Can HeH₂³⁺ as a bent triatomic hold together at any size?

Nuclei 1–3, of charges 2, 1, 1, are fixed in the xy plane with R₁₂ = a, R₂₃ = 1.5a and an angle of 90° at 2, which the x axis bisects. An electron in ℝ³, at distances r₁, r₂, r₃ from them, has H = −½Δ − 2/r₁ − 1/r₂ − 1/r₃ in atomic units. Does its ground energy E(a), plus the nuclear repulsion, ever fall below He⁺'s −2? If the charges are multiplied by t, below which t* does some size fall under the scaled atom's −2t²?

Bounds are rounded outwards (lower ones down, upper ones up), with coefficients of −1/a² rounded up and sizes after "up to" rounded down. The gap comes from the printed bounds.

The point group is Cs, and no two sites are equivalent. The repulsion is u/a with u = 2/1 + 1/1.5 + 2/1.80, which with exact distances is between 3.77 and 3.78. So HeH₂³⁺ can be bound only where B = a(−2 − E) exceeds u.

Large a. For any vector field F, ‖∇ψ + Fψ‖² ≥ 0 shows that E is above the least value of W = potential + ½div F − ½F². Take F radial, of size Z(1 − r²/(0.5a)²), within 0.5a of each nucleus Z, and zero elsewhere. There the other charges Z′, at distances xa, attract by at most Φ/a + Gr/a², with Φ = Σ Z′/x and G = Σ Z′/(x(x − 0.5)). So W ≥ −Z²/2 − Φ/a − Gr/a² + (Z²r²/2 − 2Zr)/(0.5a)². Minimizing over r leaves −Z²/2 − Φ/a − (2 + 0.25G/Z)²/(0.5a²). Outside, W is harmonic, and it jumps up on leaving a sphere, so it is no lower. With exact distances and Φ and G rounded up, E is above the least of these:
site 1: Φ = 1/1 + 1/1.80 ≈ 1.56 and G = 1/(1×0.5) + 1/(1.80×1.30) ≈ 2.43, giving −2 − 1.56/a − 10.7/a²;
site 2: Φ = 2/1 + 1/1.5 ≈ 2.67 and G = 2/(1×0.5) + 1/(1.5×1) ≈ 4.67, giving −0.5 − 2.67/a − 20.1/a²;
site 3: Φ = 1/1.5 + 2/1.80 ≈ 1.78 and G = 1/(1.5×1) + 2/(1.80×1.30) ≈ 1.52, giving −0.5 − 1.78/a − 11.4/a².

Small a. E rises with a (Lieb–Simon) from the united atom's −8, so B ≤ u up to a = 3.77/6 ≥ 0.62. Birman–Schwinger floors carry that on. They keep 6 shells of Sturmians a site, and overstate the attraction by giving all later shells the next one's strength, 1/7:
E(0.62) ≥ −4.48 covers a ≤ 3.77/2.48, so up to 1.5.
E(1.5) ≥ −3.13 covers a ≤ 3.77/1.13, so up to 3.3.
E(3.3) ≥ −2.67 covers a ≤ 3.77/0.67, so up to 5.6.
From 5.6 on, the large-a formula gives B ≤ 3.5 ≤ 3.77. So no size of this HeH₂³⁺ is bound. With 1, 2, 3 and 4 shells the steps only get to 1.4, 2.4, 3.3 and 4.2. It takes 3 steps with 6 shells (0.2 s) and 3 steps with 8 shells (0.4 s).

Charges times t, at size a/t, have t² times the energy and t³ times the repulsion, so t* = sup B/u. (Below it the cluster beats one atom and bare nuclei, though it may still break up in other ways.) The floors below use 12 shells, or where starred Neumann bracketing with a sphere around each nucleus. Between rows E rises, and a²E lies above its chord, being a minimum of functions linear in a. That gives a ceiling on B throughout the stretch from the row before. The last column, from Gaussians, is uncertified.
a | E ≥ | B ≤ | B ≤, throughout | B ≈
0.25 | −6.196 | 1.05 | 1.50 | 1.05
0.5 | −4.883 | 1.45 | 1.45 | 1.44
0.75 | −4.119 | 1.59 | 1.60 | 1.59
1 | −3.636 | 1.64 | 1.66 | 1.63
1.25 | −3.313 | 1.65 | 1.67 | 1.63
1.5 | −3.088 | 1.64 | 1.66 | 1.62
2 | −2.810 | 1.62 | 1.70 | 1.59
2.5 | −2.653 | 1.64 | 1.69 | 1.57
3 | −2.555 | 1.67 | 1.70 | 1.56
4 | −2.443 | 1.78 | 1.88 | 1.56
5 | −2.387 | 1.94 | 1.99 | 1.56
6 | −2.357 | 2.15 | 2.17 | 1.56
7.5 | −2.319* | 2.40 | 2.47 | 1.55
10 | −2.218* | 2.18 | 2.65 | 1.55
Beyond 10, the large-a formula gives B ≤ 2.63. At a = 1 a Sturmian trial function has E ≤ −3.624, so B reaches 1.62. The ceiling 2.65 comes from 7.5 ≤ a ≤ 10, where B is really about 1.55, so most of the slack there is in the floors. So 1.62/3.78 ≤ t* ≤ 2.65/3.77, or t* is in [0.428, 0.703], a gap of 64% of the lower end.